Raising a lower bound a few operators at a time: one N–H σ bond and four lone pairs of [Cl···H···N=CH₂]⁻ with H1 1.67 Å from Cl and 1.14 Å from N

The reacting complex [Cl···H···N=CH₂]⁻, with H1 1.67 Å from Cl and 1.14 Å from N, in a straight line. It lies in the xy plane. We keep 10 electrons in 6 localized RHF/cc-pVDZ orbitals, and freeze the other 24. Filled in the mean field: 1 = s(Cl), 2 = σ(H1–N), 3 = p(Cl), 4 = p′(Cl), 5 = pz(Cl). Empty: 6 = σ*(H1–N).

Let a_p and b_p remove an up and a down electron from orbital p, and E_pq = a_p†a_q + b_p†b_q. Then H = Σ h_pq E_pq + ½ Σ (pq|rs) (E_pq E_rs − δ_qr E_ps) is defined by these rounded integrals, with h_pq = h_qp and (pq|rs) = (qp|rs) = (rs|pq). Any others are set to zero. That can drop small repulsion integrals, apart from their mean field, which we add to h. With that and the rounding, this H is only a model of the active space. Energies are in millihartree.
h11 = −4548, h22 = −3179, h33 = −3881, h44 = −3786, h55 = −3788, h66 = −2688, h12 = −79, h13 = −110, h16 = 214, h23 = −140, h24 = −1, h26 = −307, h36 = 196
(11|11) = 567, (11|22) = 244, (11|33) = 509, (11|44) = 511, (11|55) = 511, (11|66) = 322, (22|22) = 747, (22|33) = 269, (22|44) = 227, (22|55) = 227, (22|66) = 629, (33|33) = 504, (33|44) = 448, (33|55) = 448, (33|66) = 345, (44|44) = 506, (44|55) = 450, (44|66) = 291, (55|55) = 507, (55|66) = 291, (66|66) = 635
(12|12) = 3, (13|13) = 111, (14|14) = 109, (15|15) = 109, (16|16) = 20, (23|23) = 10, (26|26) = 151, (34|34) = 27, (35|35) = 27, (36|36) = 48, (45|45) = 28, (46|46) = 6, (56|56) = 6
(11|12) = 7, (11|13) = 3, (11|16) = −47, (11|23) = 3, (11|26) = 50, (11|36) = −65, (22|12) = −18, (22|13) = 58, (22|16) = 26, (22|23) = 5, (22|26) = −65, (22|36) = 96, (33|12) = 11, (33|16) = −25, (33|23) = 8, (33|26) = 58, (33|36) = −48, (44|12) = 6, (44|13) = −3, (44|16) = −40, (44|23) = 3, (44|26) = 42, (44|36) = −53, (55|12) = 6, (55|13) = −3, (55|16) = −40, (55|23) = 3, (55|26) = 42, (55|36) = −53, (66|12) = −5, (66|13) = 73, (66|16) = 14, (66|23) = 26, (66|26) = 27, (66|36) = 85
(12|13) = −3, (12|23) = 3, (12|26) = 16, (13|16) = −24, (13|23) = 16, (13|26) = 16, (13|36) = 24, (14|34) = −4, (14|46) = −15, (15|35) = −4, (15|56) = −15, (16|26) = −5, (16|36) = 17, (23|26) = 33, (23|36) = 11, (26|36) = 7, (34|46) = −7, (35|56) = −7

E₀ is the lowest energy of this finite-basis H for 10 electrons with total spin 0. ⟨H⟩ is linear in the moments γ_pq = ⟨E_pq⟩ and Γ(pq|rs) = ⟨E_pq E_rs⟩ − δ_qr γ_ps, the spin-free one- and two-electron reduced density matrices (RDMs). As H is real, we can take the state to be real, with γ_pq = γ_qp and Γ(pq|rs) = Γ(rs|pq) = Γ(qp|sr). Minimizing ⟨H⟩ over all values of the moments that meet a chosen set of necessary conditions is a semidefinite program, and gives a lower bound (the variational 2-RDM method, or bootstrap).

Our operators are the excitations E_pq, the triplet excitations M_pq = √6 b_p†a_q, the singlet pairs S_pq = b_q a_p + b_p a_q, the triplet pairs T_pq = √6 a_q a_p, the hole pairs S† and T†, and c_p = √2 a_p and c†. The square roots only clear fractions. Averaging a state over all directions of its spin leaves γ and Γ unchanged, so we always do so, for trial states too. Then γ and Γ determine the averages of our operators' products. Normal ordering gives
⟨E_pq†E_rs⟩ = δ_pr γ_qs + Γ(qp|rs)
⟨M_pq†M_rs⟩ = 3δ_pr γ_qs − Γ(qp|rs) − 2Γ(qs|rp)
⟨S_pq†S_rs⟩ = Γ(pr|qs) + Γ(ps|qr)
⟨T_pq†T_rs⟩ = Γ(pr|qs) − Γ(ps|qr)
⟨c_p†c_q⟩ = γ_pq
For holes, replace γ_pq by 2δ_pq − γ_pq, and add 2δ_pq w_rs + 2δ_rs w_pq − δ_ps w_rq − δ_rq w_ps to each Γ(pq|rs), where w = δ − γ.

The N-representability conditions that we impose are:
- Sum rules, two for the number of electrons and one for the total spin: Σ γ_pp = 10, Σ_r Γ(pq|rr) = 9γ_pq and Σ_r Γ(pr|rq) = −3γ_pq.
- Box bounds: 0 ≤ γ_pp ≤ 2, 0 ≤ Γ(pp|qq) ≤ 4, and any other γ is within ±1 and Γ within ±2.
- ⟨A†A⟩ ≥ 0 for each single operator A above.
- The square O†O has ⟨O†O⟩ ≥ 0 for every real combination O of the operators in a chosen basis, so that their moment matrix ⟨A†B⟩ is positive semidefinite. It has a block for each type of operator, and the constant 1 counts as type E. Complete blocks give the P (S, T), Q (S†, T†) and G (E, M) conditions. With only two holes, Q alone would already be exact.

This H is small enough to diagonalize, so we do that first. To make a trial state, we take the main kets of the exact lowest state, and optimize and round their amplitudes. This trial state, which we don't normalize, gives an upper bound. In its kets, pq creates the singlet pair a_p†b_q† + a_q†b_p†, and pp creates a_p†b_p†.
ψ = 1000|11 22 33 44 55⟩ − 81|11 33 44 55 66⟩ − 24|11 22 44 55 66⟩ + 8|13 22 44 55 66⟩ + 7|11 26 33 44 55⟩ − 6|22 33 44 55 66⟩ − 5|12 33 44 55 66⟩ − 3|11 22 36 44 55⟩ − 2|11 22 33 44 66⟩ − 2|11 22 33 55 66⟩
Its energy is U ≈ −21018.911, and its correlation energy, counted from its first ket, is 13.9. The orbitals hold 2.00, 1.99, 2.00, 2.00, 2.00 and 0.01 electrons. By the gap we mean U minus the lower bound, and by a gain or loss a rise or fall of the lower bound. We also solve with complete blocks beforehand, and use that bound and E₀ to judge our progress and decide when to stop.

We start with these operators in the basis:
Complete blocks: S, T
The bound is then −22821.

At each step we look for single operators or small groups that would rule out the current minimizer, and shortlist them, mainly by cheap estimates that use ψ. We try each candidate by solving again, and keep the one that raises the bound most per operator. Those that we show or work through are picked afterwards: the winner, and a sample that favours large gains and violations. Choices are made before rounding, and ties or very near ties are broken arbitrarily. Gains, losses and computed bounds follow from the rounded gaps, so a very small gain or loss shows as zero. Moments, matrix entries, weights and other diagnostics are each rounded from unrounded values, so they can disagree in the last digits, or show as zero when small. Numbers are computed in floating point unless they are called proved. Proved bounds are rounded outwards, and the windows between them come from the printed numbers, as do percentages. By the minimizer we mean the optimal moments, taken near their analytic centre if they aren't unique.

The dual solution is a certificate: it writes ⟨H⟩ as the bound plus nonnegative terms, such as weighted squares. A term's slack is its value in ψ, so the slacks add up to the gap and show where the bound, or ψ, falls short. In a tight certificate, an operator's square can therefore have a large weight only if the operator nearly annihilates ψ. A certificate's split into squares isn't unique, so squares that we quote in different places can come from different splits.

Step 1. The gap is 1802. We try 12 candidates, and show 10.
Terms with most slack, taking at most one from each block: the square of S11 + 0.44 S33 + 0.37 S55 + 0.37 S44 + … with weight 71 has 421; the square of T26 + 0.71 T23 − 0.34 T12 − 0.29 T16 + … with weight 48 has 177.
(a) The minimizer has Γ(22|23) = −1.32 (0.00 in ψ; coefficient 10 in ⟨H⟩) and γ23 = 0.67 (0.00 in ψ; coefficient −280 in ⟨H⟩). For A = S22† and B = S23†,
⟨A†A⟩ = 4 − 4γ22 + 2Γ(22|22) = 0
⟨A†B⟩ = −2γ23 + 2Γ(22|23) = −3.97, ⟨B†B⟩ = 2 − γ22 − γ33 + Γ(22|33) + Γ(23|32) = 0
So O = A + B has ⟨O†O⟩ = −7.9, against 0.03 in ψ.
Adding S22† and S23† gains 150.
(b) The minimizer has Γ(22|36) = −2 (−0.01 in ψ; coefficient 192 in ⟨H⟩) and γ36 = 0.38 (−0.01 in ψ; coefficient 392 in ⟨H⟩). For A = T23† and B = T26†,
⟨A†A⟩ = 6 − 3γ22 − 3γ33 + Γ(22|33) − Γ(23|32) = 0
⟨A†B⟩ = −3γ36 + Γ(22|36) − Γ(23|62) = −4.03, ⟨B†B⟩ = 6 − 3γ22 − 3γ66 + Γ(22|66) − Γ(26|62) = 0
So O = A + B has ⟨O†O⟩ = −8.1, against 0 in ψ.
Adding T23† and T26† gains 283.
(c) The minimizer has Γ(22|36) = −2 (−0.01 in ψ; coefficient 192 in ⟨H⟩) and Γ(13|22) = −2 (0.00 in ψ; coefficient 116 in ⟨H⟩). For A = T23†, B = T26† and C = T12†,
⟨A†A⟩ = 6 − 3γ22 − 3γ33 + Γ(22|33) − Γ(23|32) = 0
⟨A†B⟩ = −3γ36 + Γ(22|36) − Γ(23|62) = −4.03, ⟨B†B⟩ = 6 − 3γ22 − 3γ66 + Γ(22|66) − Γ(26|62) = 0
⟨A†C⟩ = 3γ13 + Γ(12|23) − Γ(13|22) = 2.65, ⟨B†C⟩ = 3γ16 + Γ(12|26) − Γ(16|22) = 1.53, ⟨C†C⟩ = 6 − 3γ11 − 3γ22 + Γ(11|22) − Γ(12|21) = 0
So O = A + 0.9B − 0.7C has ⟨O†O⟩ = −13, against 0 in ψ.
Adding T12†, T23† and T26† gains 549.
Gains from other candidates: E13, E23 and E31 → 164; E22 and E36 → 93; M22 and M23 → 141; M23 and M26 → 343; M23 and M32 → 36; M32 and M62 → 128; S23† and S26† → 210.
We keep T12†, T23† and T26†.

If a square averages to −v at the minimizer, forcing it up to zero should raise the bound by about kv²/2, where k is its stiffness. A new operator often gains more than that, since it allows other squares too. One extra solve gives the stiffness of every square: 1/k = gᵀ(∇²Φ)⁻¹g, where g is the gradient of that average with respect to the independent moments, and Φ = −μ Σ log det is the interior-point solver's barrier, summed over the blocks and scalar inequalities, at the central path's point with μ = gap/200. These estimates can be a poor guide, so we leave them out at steps where box bounds account for much of the gap, and out of a step's table, or its set of worked examples, if that has an estimate far above the gap.

Step 2. The gap is 1253. We try 14 candidates, and show 7.
Slack in each block or other part of the certificate, leaving out any that rounds to zero: box bounds 156, single operators 4, S 1042, T 51.
Terms with most slack: the square of S11 + 0.47 S33 + 0.39 S44 + 0.39 S55 + … with weight 67 has 413.
(a) The minimizer has γ14 = 0.48 (0.00 in ψ; coefficient 0 in ⟨H⟩) and Γ(12|24) = 0.83 (0.00 in ψ; coefficient 0 in ⟨H⟩). For A = T12† and B = T24†,
⟨A†A⟩ = 6 − 3γ11 − 3γ22 + Γ(11|22) − Γ(12|21) = 0
⟨A†B⟩ = 3γ14 + Γ(12|24) − Γ(14|22) = 2.55, ⟨B†B⟩ = 6 − 3γ22 − 3γ44 + Γ(22|44) − Γ(24|42) = 0
So O = A − B has ⟨O†O⟩ = −5.1, against 0 in ψ.
Adding T24† would give the enlarged matrix the lowest eigenvalue −3.4, whose eigenvector's square has stiffness 3.5, which suggests a gain of 20. It gains 0.
(b) The minimizer has Γ(13|32) = −2 (0.00 in ψ; coefficient 32 in ⟨H⟩), Γ(13|13) = −1.63 (0.00 in ψ; coefficient 111 in ⟨H⟩), Γ(13|23) = −1.36 (0.00 in ψ; coefficient 32 in ⟨H⟩), γ11 = 2, γ33 = 2, Γ(13|31) = −2 and Γ(23|32) = −1.97. For O = E13 + E23 + 0.9 E31,
⟨O†O⟩ = [γ33 + Γ(13|31)] + [γ33 + Γ(23|32)] + 0.81[γ11 + Γ(13|31)] + 2Γ(13|32) + 1.8Γ(13|13) + 1.8Γ(13|23) = 0.00 + 0.03 + 0.00 − 4.00 − 2.93 − 2.45 = −9.35, against 0.01 in ψ.
Adding E13, E23 and E31 would give eigenvalue −3.3 and stiffness 64, so we expect 348. They gain 190.
Gains from other candidates: M22 and M23 → 93; S11† and S55† → 59; S22† and S23† → 107; T16† → 68; T36† → 96.
We keep T36†, which puts a triplet pair into p(Cl) and σ*(H1–N). Since T36† puts an electron into the nearly full p(Cl), it nearly annihilates ψ, and its square averages to about 0 there. The new certificate has T36† in the square of T36† + 0.05 T26† + …, with weight 500, and its cross terms with T36† supply 50 of the coefficient 52 of Γ(23|66) in ⟨H⟩.

Step 3. The gap is 1157. We try 15 candidates, and show 9.
The off-diagonal moments that lower the minimizer's energy most, relative to ψ, are Γ(11|36) = 1.88 (−0.01 in ψ; coefficient −130 in ⟨H⟩), Γ(13|13) = −1.74 (0.00 in ψ; coefficient 111 in ⟨H⟩) and Γ(15|15) = −1.69 (0.00 in ψ; coefficient 109 in ⟨H⟩).
The minimizer has γ12 = 0.82 (0.00 in ψ; coefficient −158 in ⟨H⟩), γ11 = 2 and γ22 = 1.97. For O = c1† + c2†,
⟨O†O⟩ = [2 − γ11] + [2 − γ22] − 2γ12 = 0.00 + 0.03 − 1.64 = −1.61, against 0.01 in ψ.
Adding c1† and c2† would give eigenvalue −0.80 and stiffness 260, so we expect 83. They gain 48.
Other candidates:
add | lowest eigenvector of the enlarged matrix | eigenvalue −v | eigenvector's square in ψ | k | kv²/2 | gain
E13, E23, E31 | 0.6 E13 + 0.6 E23 + 0.5 E31 | −3.4 | <0.01 | 61 | 353 | 173
M22, M23 | 0.7 M22 − 0.7 M23 | −5.1 | 0.02 | 22 | 286 | 117
M23, M32 | 0.7 M32 − 0.7 M23 | −5.7 | 0.03 | 3.5 | 57 | 38
S22†, S23† | 0.7 S22† + 0.7 S23† | −3.4 | 0.01 | 59 | 341 | 119
S23†, S26† | 0.7 S23† + 0.7 S26† | −1.4 | <0.01 | 340 | 333 | 172
T16† | 0.7 T16† + 0.5 T26† − 0.4 T23† + 0.2 T12† + … | −3.8 | 0 | 13 | 94 | 98
T24† | 0.7 T24† − 0.5 T12† + 0.4 T23† + 0.2 T26† + … | −4.1 | 0 | 3.1 | 26 | 0
T46† | 0.7 T46† − 0.5 T36† + 0.4 T26† − 0.4 T23† + … | −2.3 | 0 | 4.8 | 13 | 1
We keep T16†, which puts a triplet pair into s(Cl) and σ*(H1–N).

Step 4. The gap is 1059. We try 14 candidates, and show 7.
(a) The minimizer has Γ(13|32) = −2 (0.00 in ψ; coefficient 32 in ⟨H⟩). For A = T13† and B = T23†,
⟨A†A⟩ = 6 − 3γ11 − 3γ33 + Γ(11|33) − Γ(13|31) = 0
⟨A†B⟩ = −3γ12 + Γ(12|33) − Γ(13|32) = 2.20, ⟨B†B⟩ = 6 − 3γ22 − 3γ33 + Γ(22|33) − Γ(23|32) = 0
So O = A − B has ⟨O†O⟩ = −4.4, against 0 in ψ.
Adding T13† would give eigenvalue −3.5 and stiffness 10, so we expect 61. It gains 69.
(b) The minimizer has Γ(22|23) = −1.37 (0.00 in ψ; coefficient 10 in ⟨H⟩). For A = M22 and B = M32,
⟨A†A⟩ = 3γ22 − 3Γ(22|22) = 0.08
⟨A†B⟩ = −3Γ(22|23) = 4.10, ⟨B†B⟩ = 3γ22 − 2Γ(22|33) − Γ(23|32) = 0
So O = A − B has ⟨O†O⟩ = −8.1, against 0.01 in ψ.
Adding M22 and M32 would give eigenvalue −4.1 and stiffness 32, so we expect 269. They gain 72.
Gains from other candidates: E15 and E51 → 70; M23 and M32 → 28; S11† and S55† → 70; S22† and S23† → 94; T46† → 1.
We keep T13†, which puts a triplet pair into s(Cl) and p(Cl).

Step 5. The gap is 990. We try 14 candidates, and show 5.
Gains from some candidates: M12, M23 and M32 → 141; M22 and M32 → 81; S11† and S44† → 67; S22† and S23† → 96; T46† → 1.
A larger group can help where its members can't. So when progress is slow, we may also add many of a block's operators at once, and repeatedly drop those that the certificate needs least. Of the groups along the way that are small enough for one step (never over 14) and keep over 15% of the gain that the pruning starts with, we take the one that gains most per operator. Blocks that are hardly violated or lack fewer than four operators are left out. A dash means that the operators added gain too little to be worth pruning, or that pruning left no such group.
block | lowest eigenvalue if complete | missing operators | gain from all | group left by pruning | its gain | per operator
E | −6.5 | 37 | 988 | 1, E13, E14, E15, E16, E22, E23, E26, E31, E36, E41, E51, E62, E66 | 780 | 56
M | −13 | 36 | 989 | M12, M13, M14, M16, M22, M23, M26, M31, M32, M36, M41, M62, M66 | 656 | 50
S† | −4.7 | 21 | 990 | S11†, S12†, S22†, S23†, S26†, S33†, S44†, S55†, S66† | 882 | 98
T† | −2.6 | 9 | 1 | – | – | –
c† | −0.75 | 6 | 58 | – | – | –
We keep S11†, S12†, S22†, S23†, S26†, S33†, S44†, S55† and S66†.

Step 6. The gap is 108.2. We try 17 candidates, and show 8.
Terms with most slack: the square of S13 + 0.94 S36 + 0.65 S23 + 0.42 S66 + … with weight 17 has 59.
(a) The minimizer has γ24 = 0.89 (0.00 in ψ; coefficient −2 in ⟨H⟩). For A = T26† and B = T46†,
⟨A†A⟩ = 6 − 3γ22 − 3γ66 + Γ(22|66) − Γ(26|62) = 0
⟨A†B⟩ = −3γ24 + Γ(24|66) − Γ(26|64) = −2.60, ⟨B†B⟩ = 6 − 3γ44 − 3γ66 + Γ(44|66) − Γ(46|64) = 0
So O = A + B has ⟨O†O⟩ = −5.2, against 0 in ψ.
Adding T46† would give eigenvalue −2.8 and stiffness 1.0, so we expect 3.9. It gains 1.7. The new minimizer satisfies this square mainly by moving γ24 from 0.89 to 0.01.
(b) The minimizer has Γ(12|33) = −0.67 (0.00 in ψ; coefficient 22 in ⟨H⟩) and Γ(13|32) = −0.64 (0.00 in ψ; coefficient 32 in ⟨H⟩). For A = M31 and B = M32,
⟨A†A⟩ = 3γ11 − 2Γ(11|33) − Γ(13|31) = 0.01
⟨A†B⟩ = 3γ12 − 2Γ(12|33) − Γ(13|32) = 1.94, ⟨B†B⟩ = 3γ22 − 2Γ(22|33) − Γ(23|32) = 0.00
So O = A − B has ⟨O†O⟩ = −3.9, against 0.01 in ψ.
Adding M31 and M32 would give eigenvalue −1.9 and stiffness 12, so we expect 22. They gain 15.4.
(c) The minimizer has Γ(11|13) = −0.83 (0.00 in ψ; coefficient 6 in ⟨H⟩). For A = S11† and B = S13†,
⟨A†A⟩ = 4 − 4γ11 + 2Γ(11|11) = 0.00
⟨A†B⟩ = −2γ13 + 2Γ(11|13) = −1.49, ⟨B†B⟩ = 2 − γ11 − γ33 + Γ(11|33) + Γ(13|31) = 0
So O = A + B has ⟨O†O⟩ = −3.0, against less than 0.01 in ψ.
Adding S13† would give eigenvalue −2.3 and stiffness 73, so we expect 193, except that a gain can't exceed the gap. It gains 56.2.
Gains from other candidates: E31 and E32 → 15.4; M12 and M33 → 15.6; S14† → 0.0; S24† → 0.9; S46† → 1.8.
We keep S13†, which puts a singlet pair into s(Cl) and p(Cl). Since S13† puts an electron into the nearly full s(Cl), it nearly annihilates ψ, and its square averages to only 0.0003 there. The new certificate has S13† in the square of S13† + 0.013 S23† + …, with weight 791, and its cross terms with S13† supply 21 of the coefficient 32 of Γ(13|32) in ⟨H⟩.

Step 7. The gap is 52.0. We try 17 candidates, and show 9.
Terms with most slack: the square of S36 + 0.4 S66 + 0.16 S13 + 0.09 S22 + … with weight 164 has 17; the square of S22† + 0.33 S11† − 0.33 S13† + 0.22 S66† + … with weight 119 has 9; the square of T36 + 0.86 T16 − 0.84 T26 − 0.06 T12 + … with weight 35 has 3.6.
(a) The minimizer has Γ(13|36) = −0.26 (0.00 in ψ; coefficient 48 in ⟨H⟩). For A = S13† and B = S36†,
⟨A†A⟩ = 2 − γ11 − γ33 + Γ(11|33) + Γ(13|31) = 0
⟨A†B⟩ = −γ16 + Γ(13|36) + Γ(16|33) = −0.39, ⟨B†B⟩ = 2 − γ33 − γ66 + Γ(33|66) + Γ(36|63) = 0
So O = A + B has ⟨O†O⟩ = −0.78, against less than 0.001 in ψ.
Adding S36† would give eigenvalue −0.56 and stiffness 210, so we expect 33. It gains 30.4.
(b) The minimizer has Γ(23|34) = −1.77 (0.00 in ψ; coefficient 0 in ⟨H⟩) and γ24 = 0.89 (0.00 in ψ; coefficient −2 in ⟨H⟩). For A = S23† and B = S34†,
⟨A†A⟩ = 2 − γ22 − γ33 + Γ(22|33) + Γ(23|32) = 0.00
⟨A†B⟩ = −γ24 + Γ(23|34) + Γ(24|33) = −0.65, ⟨B†B⟩ = 2 − γ33 − γ44 + Γ(33|44) + Γ(34|43) = 0
So O = A + B has ⟨O†O⟩ = −1.3, against 0 in ψ.
Adding S34† would give eigenvalue −0.94 and stiffness 0.23, so we expect 0.1. It gains 0.0. The new minimizer satisfies this square mainly by moving Γ(23|34) from −1.77 to −1.11.
Gains from other candidates: E31 and E36 → 13.2; M16 and M33 → 13.4; M21, M41 and M42 → 0.2; S14† → 0.0; T24† → 0.0; T46† → 1.7; c1† and c3† → 8.2.
We keep S36†, which puts a singlet pair into p(Cl) and σ*(H1–N).

Step 8. The gap is 21.55. We try 15 candidates, and show 9.
Terms with most slack: the square of S16 + 0.32 S66 + 0.31 S36 − 0.07 S13 + … with weight 186 has 12; the square of T16 + 0.97 T36 − 0.67 T26 + 0.04 T13 + … with weight 31 has 2.9.
Off the diagonal, the energy is lowered most by Γ(26|26) = −0.28 (−0.16 in ψ; coefficient 151 in ⟨H⟩), Γ(16|44) = 0.20 (0.00 in ψ; coefficient −80 in ⟨H⟩), γ26 = 0.037 (0.013 in ψ; coefficient −614 in ⟨H⟩) and γ36 = −0.039 (−0.006 in ψ; coefficient 392 in ⟨H⟩).
add | eigenvector | −v | in ψ | k | kv²/2 | gain
E16, E36 | 0.7 E16 − 0.7 E36 | −0.061 | 0.0003 | 1600 | 3.0 | 4.57
M11, M31 | 0.7 M11 − 0.7 M31 | −0.12 | 0.001 | 390 | 2.8 | 4.57
M13, M33 | 0.7 M13 − 0.7 M33 | −0.12 | <0.001 | 390 | 2.8 | 4.58
M22, M42 | 0.7 M42 + 0.7 M22 | −2.9 | <0.01 | 0.038 | 0.16 | 0.13
S16† | 0.7 S16† + 0.4 S33† − 0.3 S13† + 0.3 S11† + … | −0.44 | 0.001 | 120 | 12 | 14.32
S24† | 0.7 S24† − 0.6 S44† − 0.4 S22† − 0.08 S26† + … | −0.26 | 0.003 | 0.18 | 0.01 | 0.76
S34† | 0.7 S34† + 0.5 S23† + 0.4 S22† + 0.3 S12† + … | −0.65 | 0.001 | 0.079 | 0.02 | 0.00
T24† | 0.7 T24† − 0.5 T12† − 0.4 T23† + 0.3 T26† + … | −0.13 | 0 | 0.066 | <0.01 | 0.00
T46† | 0.7 T46† + 0.7 T26† + 0.1 T12† + 0.1 T23† + … | −2.7 | 0 | 0.71 | 2.6 | 1.76
We keep S16†, which puts a singlet pair into s(Cl) and σ*(H1–N). The new certificate has S16† in the square of S16† + 0.04 S26† − 0.03 S13† + 0.021 S33† + …, with weight 516, and its cross terms with S16† supply 43 of the coefficient 48 of Γ(13|63) in ⟨H⟩.

Step 9. The gap is 7.23. We try 15 candidates, and show 12.
Slack by part: box bounds 1.3, S 3.3, S† 0.5, T 2.1.
Terms with most slack: the square of S66 + 0.62 S36 + 0.5 S16 − 0.2 S26 + … with weight 149 has 2.1; the square of T16 + 0.9 T36 − 0.49 T26 + … with weight 29 has 2.1.
(a) The minimizer has γ24 = 0.89 (0.00 in ψ; coefficient −2 in ⟨H⟩). For A = T26† and B = T46†,
⟨A†A⟩ = 6 − 3γ22 − 3γ66 + Γ(22|66) − Γ(26|62) = 0
⟨A†B⟩ = −3γ24 + Γ(24|66) − Γ(26|64) = −2.64, ⟨B†B⟩ = 6 − 3γ44 − 3γ66 + Γ(44|66) − Γ(46|64) = 0
So O = A + B has ⟨O†O⟩ = −5.3, against 0 in ψ.
Adding T46† would give eigenvalue −2.6 and stiffness 1.8, so we expect 6.1. It gains 1.76.
(b) The minimizer has Γ(11|13) = −0.028 (0.000 in ψ; coefficient 6 in ⟨H⟩), γ11 = 2.000, Γ(11|11) = 2.000, Γ(11|33) = 4.00 and Γ(13|31) = −2.00. For O = M11 − M31,
⟨O†O⟩ = [3γ11 − 3Γ(11|11)] + [3γ11 − 2Γ(11|33) − Γ(13|31)] + 6Γ(11|13) = 0.000 + 0.000 − 0.168 = −0.168, against 0.002 in ψ.
Adding M11 and M31 would give eigenvalue −0.081 and stiffness 990, so we expect 3.2. They gain 4.11.
(c) The minimizer has Γ(13|33) = −0.027 (0.000 in ψ; coefficient 0 in ⟨H⟩). For A = M13 and B = M33,
⟨A†A⟩ = 3γ33 − 2Γ(11|33) − Γ(13|31) = 0.00
⟨A†B⟩ = −3Γ(13|33) = 0.08, ⟨B†B⟩ = 3γ33 − 3Γ(33|33) = 0.00
So O = A − B has ⟨O†O⟩ = −0.16, against less than 0.001 in ψ.
Adding M13 and M33 would give eigenvalue −0.082 and stiffness 980, so we expect 3.3. They gain 4.11.
Gains from other candidates: E12 and E32 → 4.04; M22 and M42 → 0.13; S24† → 1.07; S34† → 0.00; S46† → 1.76; T14† → 0.00; T34† → 0.00; c1† and c3† → 4.10; c2† and c4† → 1.77.
We keep M11 and M31. The operator M31 − 2.6 M11 puts an electron into the combination of orbitals φ3 − 2.6φ1 (where φ_p is orbital p), which already holds 2.00 electrons. So its square averages to only 0.0011 in ψ, against 0.0035 for M31 alone. The new certificate has M31 in the square of M11 − 0.3 M31, with weight 122.

Step 10. The gap is 3.12. We try 29 candidates, and show 7.
(a) The minimizer has Γ(24|33) = 2 (0.00 in ψ; coefficient 0 in ⟨H⟩), γ22 = 1.98, γ33 = 2.00, γ44 = 2, Γ(24|24) = 0.00, Γ(24|42) = −1.98 and Γ(33|33) = 2.00. For O = E24 + E42 − 0.7 E33,
⟨O†O⟩ = [γ44 + Γ(24|42)] + [γ22 + Γ(24|42)] + 0.49[γ33 + Γ(33|33)] + 2Γ(24|24) − 2.8Γ(24|33) = 0.02 + 0.00 + 1.96 + 0.00 − 5.60 = −3.62, against 2.0 in ψ.
Adding E24, E33 and E42 would constrain Γ(24|33), whose box-bound term has slack 0.44. They gain 0.44.
(b) The minimizer has γ24 = 0.89 (0.00 in ψ; coefficient −2 in ⟨H⟩). For A = T26† and B = T46†,
⟨A†A⟩ = 6 − 3γ22 − 3γ66 + Γ(22|66) − Γ(26|62) = 0
⟨A†B⟩ = −3γ24 + Γ(24|66) − Γ(26|64) = −2.65, ⟨B†B⟩ = 6 − 3γ44 − 3γ66 + Γ(44|66) − Γ(46|64) = 0
So O = A + B has ⟨O†O⟩ = −5.3, against 0 in ψ.
Adding T46† gains 1.76.
Gains from other candidates: E11 and E42 → 0.44; M22 and M42 → 0.13; M42 → 0.00; S14† → 0.00; S46† → 1.76.
We keep T46†, which puts a triplet pair into p′(Cl) and σ*(H1–N).

With 21 operators added, the bound is −21020.267 and the gap is 1.356. We stop here to keep the program small.

To judge what completing one block would gain, we can add up kv²/2 over the negative eigenvectors that it would have at the last minimizer:
block | lowest eigenvalue | Σ kv²/2 | gain
E | −0.044 | <0.001 | 1.352
M | −0.069 | <0.001 | 1.352
S† | −0.019 | 0.001 | 1.352
T† | −0.034 | <0.001 | 0.000
Completing every block, which gives all of P, Q and G, would leave a gap of 0.004. Adding the T1 and T2 conditions as well, ⟨O†O + OO†⟩ ≥ 0 for every cubic O, would leave 0.004.

The sum-of-squares certificate for the conditions that we chose, rounded to rational numbers and verified in exact arithmetic, proves E₀ ≥ −21020.267. These are some of its main squares:
weight | operator | slack
486 | S26† + 0.19 S23† − 0.11 S22† + 0.1 S12† + … | 0.0001
368 | S11† − 0.13 S13† + 0.08 S33† + 0.07 S44† + … | 0.002
294 | S66 + 0.24 S36 + 0.11 S16 + 0.09 S22 + … | 0.50
288 | S13† + 0.09 S36† + 0.04 S23† + 0.03 S33† + … | 0.01
138 | S22† + 0.09 S66† + 0.08 S23† − 0.05 S12† + … | 0.02
73 | T26 − 0.32 T16 − 0.29 T36 + … | 0.75
The operator S13† − 0.4 S33† puts an electron into the combination of orbitals φ1 − 0.4φ3, which already holds 2.00 electrons. So its square averages to only 0.000010 in ψ, against 0.00025 for S13† alone.

With the trial state, we have proved −21020.267 ≤ E₀ ≤ −21018.910, a window of 1.357, or 10% of ψ's correlation energy. Our earlier diagonalization gave E₀ ≈ −21018.915, so the lower bound is off by 1.352 and the upper by 0.005.